Building Bazley's bound for ¹Σg⁺, ³Σu⁺ and ¹Σu⁺ in He₂H³⁺ (line, R = 2.5 bohr)

Two electrons move in the continuum around fixed nuclei: He(1), H and He(2) lie on a line in that order, with spacing R, where R = 2.5. In atomic units Ĥ = h₁ + h₂ + 1/r₁₂, with h = −∇²/2 − 2/r_He(1) − 1/r_H − 2/r_He(2). Energies omit the nuclear repulsion, 2·2/2.5 + 4/5 = 2.4. The point group is D∞h, of whose rotations about the z axis only multiples of 45° are used to sort the states. In each of the sectors ¹Σg⁺ (totally symmetric), ³Σu⁺ (transforming like z) and ¹Σu⁺, the levels are E₀ ≤ E₁ ≤ …, with each multiplet counted once. Which configurations carry the lower bound on E₀?

Bounds are rounded outwards (lower ones down, upper ones up), and M's diagonal is rounded up with a margin. Gaps and percentages come from the printed numbers.

The states of h below −0.59 are counted by the eigenvalues above 1 of its Birman–Schwinger kernel. Expanding that in 1950 Sturmians, with a bound on the rest, shows that eigenvalue number 28 is at most 0.984, so there are only 27: 6×σg + 5×σu + 3×πu + 2×πg + δg + δu + φu. Gaussian orbitals |i⟩ approximate those, and 2×πu + 2×σg + πg + 2×σu more, marked °, allow for correlation. Bounds on their residuals prove h ≥ Σ eᵢ|i⟩⟨i| − 0.59(1 − P), where P projects on all 37. These are the main ones used below, with their radius about the centre of charge, their mean inverse distance from each kind of centre (which shows where they sit) and their e:

orbital | √⟨r²⟩ | ⟨1/r_He(1)⟩ | ⟨1/r_H⟩ | e
1σg | 2.55 | 1.08 | 0.43 | −2.8173
1σu | 2.58 | 1.10 | 0.41 | −2.8069
2σg | 1.49 | 0.46 | 1.16 | −1.9756
2σu | 2.4 | 0.50 | 0.55 | −1.2305
3σg | 3.6 | 0.34 | 0.38 | −1.1289
3σu | 4.2 | 0.37 | 0.27 | −1.0602
6σg | 4.9 | 0.30 | 0.29 | −0.6433
5σu | 6.7 | 0.21 | 0.18 | −0.6042
7σg° | 4.0 | 0.56 | 0.47 | −0.4795
8σg° | 3.5 | 0.89 | 0.64 | −0.2335
7σu° | 4.2 | 0.95 | 0.32 | −0.0927

Without repulsion a configuration has its bare energy, the sum of its e. A state with an electron outside P is only known to lie above −2.8173 − 0.59 = −3.4073, a ceiling on every bound from these orbitals. Bazley's projection restores part of the repulsion: by Cauchy–Schwarz, 1/r₁₂ is at least the operator that is (Q r₁₂ Q)⁻¹ on a set Q of configurations and 0 elsewhere, so that replacement lowers every level. A bound is set either by an eigenvalue of the matrix inside Q or by something left outside. Q starts from the lowest configuration. Each later step adds the lowest one outside if that holds the bound down, and otherwise the one that gains most at that step. The first few give a certificate: with their bare energies D on a diagonal and a rounded matrix M ≥ Q r₁₂ Q, completing squares in D + M⁻¹ − x leaves as many negative ones as there are eigenvalues below x. That is done with the exact M⁻¹ and shown rounded, without terms under 0.0005, and rounding M and x can leave it a little below the table's row for the same configurations. The conclusions use each table's last row, and not these short certificates.

¹Σg⁺ has 8·9/2 (σg⊗σg) + 7·8/2 (σu⊗σu) + 5·6/2 (πu⊗πu) + 3·4/2 (πg⊗πg) + 1·2/2 (δg⊗δg) + 1·2/2 (δu⊗δu) + 1·2/2 (φu⊗φu) = 88 configurations. From above, 128 correlated Gaussians give −5.4154, which leaves 0.2192 to recover from bare (1σg)².

added to Q | its bare energy | bound set by | E₀ ≥ | recovered
(1σg)² | −2.8173 − 2.8173 = −5.6346 | (1σu)² | −5.6138 | 9.5%
(1σu)² | −2.8069 − 2.8069 = −5.6138 | Q's matrix | −5.4212 | 97.4%
1σg 2σg | −2.8173 − 1.9756 = −4.7929 | Q's matrix | −5.4194 | 98.2%
1σu 2σu | −2.8069 − 1.2305 = −4.0374 | Q's matrix | −5.4186 | 98.5%
1σg 7σg° | −2.8173 − 0.4795 = −3.2968 | Q's matrix | −5.4182 | 98.7%
1σg 3σg | −2.8173 − 1.1289 = −3.9462 | Q's matrix | −5.4178 | 98.9%
1σg 6σg | −2.8173 − 0.6433 = −3.4606 | Q's matrix | −5.4176 | 99.0%
all 88 |  | Q's matrix | −5.4169 | 99.3%

For the first three, with x = −5.421:

rows of M | rows of M⁻¹, to four decimals | diagonal of D + M⁻¹ − x
3.02  −1.90  0.13 | 0.5497  0.3502  0.0392 | 0.3361
−1.90  3.04  −0.51 | 0.3502  0.5626  0.0884 | 0.3698
0.13  −0.51  2.73 | 0.0392  0.0884  0.3810 | 1.0091

The quadratic form is about 1.009(v₃ + 0.039v₁ + 0.088v₂)² + 0.362(v₂ + 0.958v₁)² + 0.0026v₁². Outside Q nothing is below 1σu 2σu at −4.0374, so E₀ ≥ −5.421, against the table's −5.4194. Ignoring everything outside Q, (1σg)² alone, with its own ⟨r₁₂⟩, would give the false −5.6346 + 1/3.014 ≈ −5.303. Using only M's diagonal would give −5.303, which is 0.1124 above the upper bound.

³Σu⁺ has 8·7 (σg⊗σu) + 5·3 (πu⊗πg) + 1·1 (δg⊗δu) = 72 configurations. From above, 128 correlated Gaussians give −5.4153, which leaves 0.2089 to recover from bare 1σg 1σu.

added to Q | its bare energy | bound set by | E₀ ≥ | recovered
1σg 1σu | −2.8173 − 2.8069 = −5.6242 | Q's matrix | −5.4211 | 97.2%
1σu 2σg | −2.8069 − 1.9756 = −4.7825 | Q's matrix | −5.4193 | 98.1%
1σg 2σu | −2.8173 − 1.2305 = −4.0478 | Q's matrix | −5.4184 | 98.5%
1σu 7σg° | −2.8069 − 0.4795 = −3.2864 | Q's matrix | −5.4180 | 98.7%
1σg 3σu | −2.8173 − 1.0602 = −3.8775 | Q's matrix | −5.4177 | 98.9%
1σu 3σg | −2.8069 − 1.1289 = −3.9358 | Q's matrix | −5.4175 | 98.9%
1σu 6σg | −2.8069 − 0.6433 = −3.4502 | Q's matrix | −5.4173 | 99.0%
all 72 |  | Q's matrix | −5.4167 | 99.3%

For the first three, with x = −5.42:

rows of M | rows of M⁻¹, to four decimals | diagonal of D + M⁻¹ − x
4.93  −0.45  0.35 | 0.2066  0.0283  −0.0165 | 0.0024
−0.45  2.89  −0.68 | 0.0283  0.3680  0.0746 | 1.0055
0.35  −0.68  3.22 | −0.0165  0.0746  0.3281 | 1.7003

The quadratic form is about 1.700(v₃ − 0.010v₁ + 0.044v₂)² + 1.002(v₂ + 0.029v₁)² + 0.0014v₁². Outside Q nothing is below 1σu 3σg at −3.9358, so E₀ ≥ −5.42, against the table's −5.4184.

¹Σu⁺ has 8·7 (σg⊗σu) + 5·3 (πu⊗πg) + 1·1 (δg⊗δu) = 72 configurations. From above, 256 correlated Gaussians give −4.6053, which leaves 1.0189 to recover from bare 1σg 1σu.

added to Q | its bare energy | bound set by | E₀ ≥ | recovered
1σg 1σu | −2.8173 − 2.8069 = −5.6242 | 1σu 2σg | −4.7825 | 82.6%
1σu 2σg | −2.8069 − 1.9756 = −4.7825 | Q's matrix | −4.7378 | 87.0%
1σg 3σu | −2.8173 − 1.0602 = −3.8775 | Q's matrix | −4.7320 | 87.6%
1σu 3σg | −2.8069 − 1.1289 = −3.9358 | Q's matrix | −4.7243 | 88.3%
1σu 8σg° | −2.8069 − 0.2335 = −3.0404 | Q's matrix | −4.7197 | 88.8%
1σg 7σu° | −2.8173 − 0.0927 = −2.9100 | Q's matrix | −4.7118 | 89.5%
1σg 5σu | −2.8173 − 0.6042 = −3.4215 | Q's matrix | −4.7075 | 90.0%
all 72 |  | Q's matrix | −4.6604 | 94.6%

For the first three, with x = −4.733:

rows of M | rows of M⁻¹, to four decimals | diagonal of D + M⁻¹ − x
1.125  −0.273  −0.209 | 0.9190  0.0913  0.0430 | 0.0278
−0.273  2.733  0.035 | 0.0913  0.3750  0.0014 | 0.3255
−0.209  0.035  4.388 | 0.0430  0.0014  0.2299 | 1.0854

The quadratic form is about 1.085(v₃ + 0.040v₁ + 0.001v₂)² + 0.325(v₂ + 0.280v₁)² + 0.0006v₁². Outside Q nothing is below 1σg 2σu at −4.0478, so E₀ ≥ −4.733, against the table's −4.7320.

Taking out of the full Q every configuration with an orbital of one symmetry lowers the bounds by:

orbitals | ¹Σg⁺ | ³Σu⁺ | ¹Σu⁺
σg | 0.2177 (to bare (1σg)²) | 0.2075 (to bare 1σg 1σu) | 0.9638 (to bare 1σg 1σu)
σu | 0.1969 (to bare (1σu)²) | 0.2075 (to bare 1σg 1σu) | 0.9638 (to bare 1σg 1σu)
πu | under 0.0001 | 0.0001 | 0.0167
πg | under 0.0001 | 0.0001 | 0.0167
δg | under 0.0001 | under 0.0001 | under 0.0001
δu | under 0.0001 | under 0.0001 | under 0.0001
φu | under 0.0001 | unused | unused

The full bounds took 33 s. In the vector that attains each (uncertified), the slack comes from the projected repulsion and from replacing h by e. Those two parts reach from the unrounded bound up to that vector's own true energy, and so need not add up to the gap to the Gaussians' upper bound. That gap is also given relative to the ionization energy (the ion's ground energy, from a separate trial function, less this level's upper bound: −2.817 + 5.415 = 2.598 for ¹Σg⁺, −2.817 + 5.415 = 2.598 for ³Σu⁺, −2.817 + 4.605 = 1.788 for ¹Σu⁺).

sector | leading weights | true − projected repulsion | ⟨h₁ + h₂⟩ − bare | gap
¹Σg⁺ | (1σg)² 0.515, (1σu)² 0.483, 1σg 2σg 0.00088 | 0.2067 − 0.2066 = 0.0001 | 0.0013 | 0.0015 (0.058%)
³Σu⁺ | 1σg 1σu 0.998, 1σu 2σg 0.00087 | 0.2066 − 0.2064 = 0.0002 | 0.0013 | 0.0014 (0.054%)
¹Σu⁺ | 1σg 1σu 0.839, 1σu 2σg 0.140, 1σg 3σu 0.0061 | 0.8727 − 0.8037 = 0.0690 | 0.0054 | 0.0551 (3.1%)